The ground-state spin of Mn₁₂ as a cubane inside an eight-membered ring

All 12 sites are Mn³⁺ (s = 2). H = Σ J Sᵢ·Sⱼ over 26 bonds (model values, cm⁻¹):
J = 20 on 1–5, 2–7, 3–9, 4–11, 5–6, 5–12, 6–7, 7–8, 8–9, 9–10, 10–11, 11–12
J = 10 on 1–2, 1–4, 2–3, 3–4
J = −4 on 1–3, 1–6, 1–12, 2–4, 2–6, 2–8, 3–8, 3–10, 4–10, 4–12
Without diagonalizing, which total spin from 0 to 24 has the least energy E(S)? M is the total Sᶻ.

Bounds are rounded outwards (lower ones down, upper ones up). Differences and the percentage come from the printed bounds.

Lieb–Mattis fails on the loop 1–2–6–1, with its 1 antiferromagnetic bond. A best collinear state turns 5, 7, 9, 11 down and frustrates 1–2, 1–4, 2–3, 3–4, for an energy −1280 + 2×160 = −960 and |M| = 8.

S(A) sums the spins on the sites A, and a ⊗ b → c gives the sizes of two spins and of their sum. In a coupled state Sᵢ acts as gᵢS(A) (projection theorem), with g = 1 at first. Joining A to B adds the energy K times the product S(A)·S(B), where K = Σ J gᵢgⱼ over the bonds between them:
  Align S(1,3) to 4: g = 1/2, inner bonds −4×4 = −16.
  Align S(2,4) to 4: g = 1/2, inner bonds −4×4 = −16.
  Align S(5,11) to 4: g = 1/2.
  Align S(8,10) to 4: g = 1/2.
  S(1,3) with S(2,4), 4 ⊗ 4 → 5: product (30 − 20 − 20)/2 = −5, K = 4×10×(1/2)×(1/2) = 10, energy −50; g scales by 1/2 and 1/2.
  S(1,2,3,4) with S(8,10), 5 ⊗ 4 → 9: product (90 − 30 − 20)/2 = 20, K = −4×4×(1/4)×(1/2) = −2, energy −40; g scales by (30 + 20)/90 = 5/9 and 4/9.
  S(1,2,3,4,8,10) with S₉, 9 ⊗ 2 → 7: product (56 − 90 − 6)/2 = −20, K = 20×(5/36) + 2×20×(2/9) = 35/3, energy −700/3; g scales by (90 − 20)/56 = 5/4 and −1/4.
  S(1,2,3,4,8,9,10) with S₆, 7 ⊗ 2 → 9: product (90 − 56 − 6)/2 = 14, K = −2×4×(25/144) = −25/18, energy −175/9; g scales by (56 + 14)/90 = 7/9 and 2/9.
  S(1,2,3,4,6,8,9,10) with S₇, 9 ⊗ 2 → 7: product (56 − 90 − 6)/2 = −20, K = 20×(175/1296) + 20×(2/9) + 20×(35/162) = 3715/324, energy −18575/81; g scales by (90 − 20)/56 = 5/4 and −1/4.
  S(1,2,3,4,6…10) with S₁₂, 7 ⊗ 2 → 9: product (90 − 56 − 6)/2 = 14, K = −2×4×(875/5184) = −875/648, energy −6125/324; g scales by (56 + 14)/90 = 7/9 and 2/9.
  S(1,2,3,4,6…10,12) with S(5,11), 9 ⊗ 4 → 5: product (30 − 90 − 20)/2 = −40, K = 2×20×(6125/46656)×(1/2) + 20×(35/162)×(1/2) + 20×(1225/5832)×(1/2) + 2×20×(2/9)×(1/2) = 4895/432, energy −24475/54.
So min E ≤ −2×16 − 50 − 40 − 700/3 − 175/9 − 18575/81 − 6125/324 − 24475/54 < −1076.2, with S = 5. A matrix-product state certifies E(5) ≤ −1177.6. Any sector with a lower bound above that is out.

Split H − 103M into solvable pieces and their symmetry images, whose minima add up to a lower bound. M′ is a piece's own M:
  −4 S₁·S₃ is least at 2 ⊗ 2 → 4: 4×(−4) = −16; likewise S₂·S₄
  7 S₁·S₅ − 14M′ is least at 2 ⊗ 2 → 1: 7×(−5) − 14×1 = −49; likewise S₂·S₇, S₃·S₉ and S₄·S₁₁
  −4 S₁·S₆ is least at 2 ⊗ 2 → 4: 4×(−4) = −16; likewise S₁·S₁₂, S₂·S₆, S₂·S₈, S₃·S₈, S₃·S₁₀, S₄·S₁₀ and S₄·S₁₂
  9 S₅·S₆ − 18M′ is least at 2 ⊗ 2 → 1: 9×(−5) − 18×1 = −63; likewise S₅·S₁₂, S₆·S₇, S₇·S₈, S₈·S₉, S₉·S₁₀, S₁₀·S₁₁ and S₁₁·S₁₂
  6.5 S₅·S(1,6) − 19.5M′ is least at 2 ⊗ 4 → 2: 6.5×(−10) − 19.5×2 = −104 [8 images]
  4.5 S₅·S(6,12) − 14M′ is least at 2 ⊗ 4 → 3: 4.5×(−7) − 14×3 = −73.5; likewise S₇·S(6,8), S₉·S(8,10) and S₁₁·S(10,12)
  10 S(1,3)·S(2,4) − 50M′ is least at 4 ⊗ 4 → 4: 10×(−10) − 50×4 = −300
Bonds in several pieces get their full J: 7 + 2×6.5 = 20 on 1–5; 9 + 6.5 + 4.5 = 20 on 5–6 (and bonds equivalent by symmetry). The pieces' fields total 50 + 2×19.5 + 14 = 103 on 1, 2, 3, 4; 2×19.5 + 2×18 + 2×14 = 103 on 5…12. The sum is −2×16 − 4×49 − 8×16 − 8×63 − 8×104 − 4×73.5 − 300 = −2286, so at M = S, E(S) ≥ −2286 + 103S. That reaches −1177.6 at S ≈ 10.76, and excludes S ≥ 11.

A moment bound minimizes ⟨H⟩ requiring only ⟨O†O⟩ ≥ 0 for spin polynomials O of a given degree (at degree 3, scalars and vectors on connected sites), and that S² acts as S(S+1) in the moments used. Optimality adds two facts about a sector's lowest state: ⟨[H, Sᵢ·Sⱼ×Sₖ]⟩ = 0, and ⟨[O, [H, O]]⟩ ≥ 0 for O = Σ c Sᵢ·Sⱼ. Certified bounds on E(S) (costs are for S = 5), with a dash where one wasn't run:
S | multiplets | degree 1 (13 moments, <0.1 s) ≥ | degree 2 (330, 0.3 s) ≥ | + optimality (330, 0.6 s) ≥ | + degree 3 (2624, 10 s) ≥ | trial ≤
0 | 383,251 | −1342.2 | −1106.3 | – | – | –
1 | 1,106,886 | −1408.2 | −1135.2 | – | – | –
2 | 1,709,566 | −1457.4 | −1161.4 | – | – | –
3 | 2,134,286 | −1495.3 | −1181.2 | −1177.7 | −1165.3 | −1162.6
4 | 2,353,626 | −1521.1 | −1191.8 | −1188.7 | −1177.6 | −1175.7
5 | 2,371,666 | −1534.5 | −1191.7 | −1189.0 | −1179.0 | −1177.6
6 | 2,219,426 | −1535.5 | −1180.1 | −1177.6 | −1169.0 | −1167.8
7 | 1,945,581 | −1523.4 | −1156.2 | – | – | –
8 | 1,605,251 | −1497.6 | −1117.3 | – | – | –
9 | 1,249,666 | −1456.4 | −1050.7 | – | – | –
10 | 918,786 | −1389.9 | −973.2 | – | – | –
The spins not listed are already excluded.

Degree 1 removes none; degree 2 removes S = 0, 1, 2 and 7 to 10; optimality removes none; degree 3 removes S = 3 and 6. E(5) is enclosed to 1.4 cm⁻¹ (0.12% of 1177.6). The bounds don't decide between S = 4 and 5. The trial energy for S = 4 is 1.9 cm⁻¹ above that for 5, and E(4) is enclosed to 1.9. The collinear 8 is ruled out.

Uncertified mean ⟨Sᶻᵢ⟩ at M = S = 5 in the last relaxation (trial state in brackets): 1.01 (1.01) on {1,2,3,4}, −1.47 (−1.47) on {5,7,9,11}, 1.71 (1.71) on {6,8,10,12}.